Two bosons and an impurity in a one-dimensional trap

Two identical bosons A of mass 2 and an atom B of mass 1 move on a continuous line, each in a harmonic trap with ħ = ω = 1. Pairs repel by gδ(x − x′), with g(AA) = 0.5 and g(AB) = 2. E is the second level of odd parity of the internal motion, without the centre of mass's ½.

Bounds are rounded outwards (lower ones down, upper ones up). Gaps come from the printed numbers.

In mass-scaled coordinates this is a plane oscillator, where a pair of reduced mass μ makes a δ line of strength γ = g√μ: 0.5√1 = 0.50000 for AA and 2√(2/3) = 1.6330 for AB. Each ordering fills a wedge of angle φ, with cos²φ = 1 × (2/3)/2² = 1/6 (65.905°) for AAB and cos²φ = (2/3) × (2/3)/1² = 4/9 (48.190°) for ABA. Free levels are 2, 4, 4, 6, 6, 6, 8, 8, …, and hard cores on all three pairs give 3 + 180°/65.905° in AAB, so 4 ≤ E ≤ 5.732.

In the free states with (3, 0) and (1, 2) quanta along and across AA, √π V = 0.50000 × [[1, 0], [0, 1/2]] + 2 × 1.6330 × [[0.1782, −0.1403], [−0.1403, 77/144]] ≈ [[1.082, −0.458], [−0.458, 1.996]], with eigenvalues 0.892 and 2.186, so first order estimates 4 + 0.892/√π = 4.503.

Weinstein weakens each line by letting it act on only n Hermite modes. With G their free resolvent, each negative eigenvalue of 1/γ + G(ε) is a level lifted above ε. Take ε = 4.06 and the mode x exp(−x²/2), which leaves 2.56 for the motion across. On one line G = Γ(−1.03)/2Γ(−0.53) = −4.6342. Between lines whose directions differ by θ, √π G = Σⱼ C(2j, j) 4⁻ʲ cos²ʲ⁻¹θ (cos²θ − 2j sin²θ)/(2j + 2 − ε):
AA and AB, θ = 65.905°: √(1/6) × [−1/2.06 + (3/4)/0.06 − (19/96)/1.94 − (145/3456)/3.94 − 0.00823/5.94 + …], so the whole series gives G = 2.7410
AB and the other AB, θ = 180° − 48.190°: −√(4/9) × [−1/2.06 + (1/3)/0.06 − (8/27)/1.94 − (130/729)/3.94 − (70/729)/5.94 + …], so G = −1.8226.
On AA and the normalized sum of the AB modes (whose coupling to AA gains √2), 1/γ + G = [[2.0000 − 4.6342, 3.8764], [3.8764, 0.6124 − 4.6342 − 1.8226]], with eigenvalues −8.43 and −0.044. Of three free levels under 4.06, one can stay, so E ≥ 4.06. At 4.11, [[−0.487, 2.028], [2.028, −2.750]] lifts one of three, too few.

Rayleigh–Ritz with polynomials in each wedge's polar coordinates gives upper bounds. Gaps are relative to the shift from 4, about 0.384.
n | trial functions | lower | upper | gap | time
1 | hard cores | 4.06 | 5.74 | 438% | 70 ms
2 | 12 | 4.38 | 4.75 | 96% | 80 ms
4 | 40 | 4.38351 | 4.38368 | 0.044% | 80 ms
8 | 84 | 4.383628 | 4.383649 | 0.0055% | 0.12 s
16 | 180 | 4.3836445 | 4.3836479 | 0.00089% | 0.23 s
32 | 288 | 4.38364726 | 4.38364787 | 0.00016% | 0.53 s
So 4.38364726 ≤ E ≤ 4.38364787. Eight modes give 4.144 without AA (whose trial ⟨V⟩ is 0.197) and 4.135 without AB (whose trial ⟨V⟩ is 0.099).

The same methods enclose the other low levels of this symmetry.
level | free | bounds (lower at n = 8) | all cores hard
lowest | 2 | [2.435565, 2.435573] | 1 + 180°/65.905° ≈ 3.731 in AAB
third | 4 | [4.797894, 4.797895] | 1 + 360°/65.905° ≈ 6.462 in AAB
fourth | 6 | [6.347806, 6.347846] | 5 + 180°/65.905° ≈ 7.731 in AAB
fifth | 6 | [6.694996, 6.694999] | 3 + 360°/65.905° ≈ 8.462 in AAB
sixth | 6 | [6.823089, 6.823091] | 1 + 360°/48.190° ≈ 8.470 in ABA

Scaling all couplings:
g(AA), g(AB) | lower at n = 16 | upper
0.05, 0.2 | 4.0487117 | 4.0487118
0.25, 1 | 4.2168502 | 4.2168510
1, 4 | 4.628825 | 4.628838
5, 20 | 5.316776 | 5.316824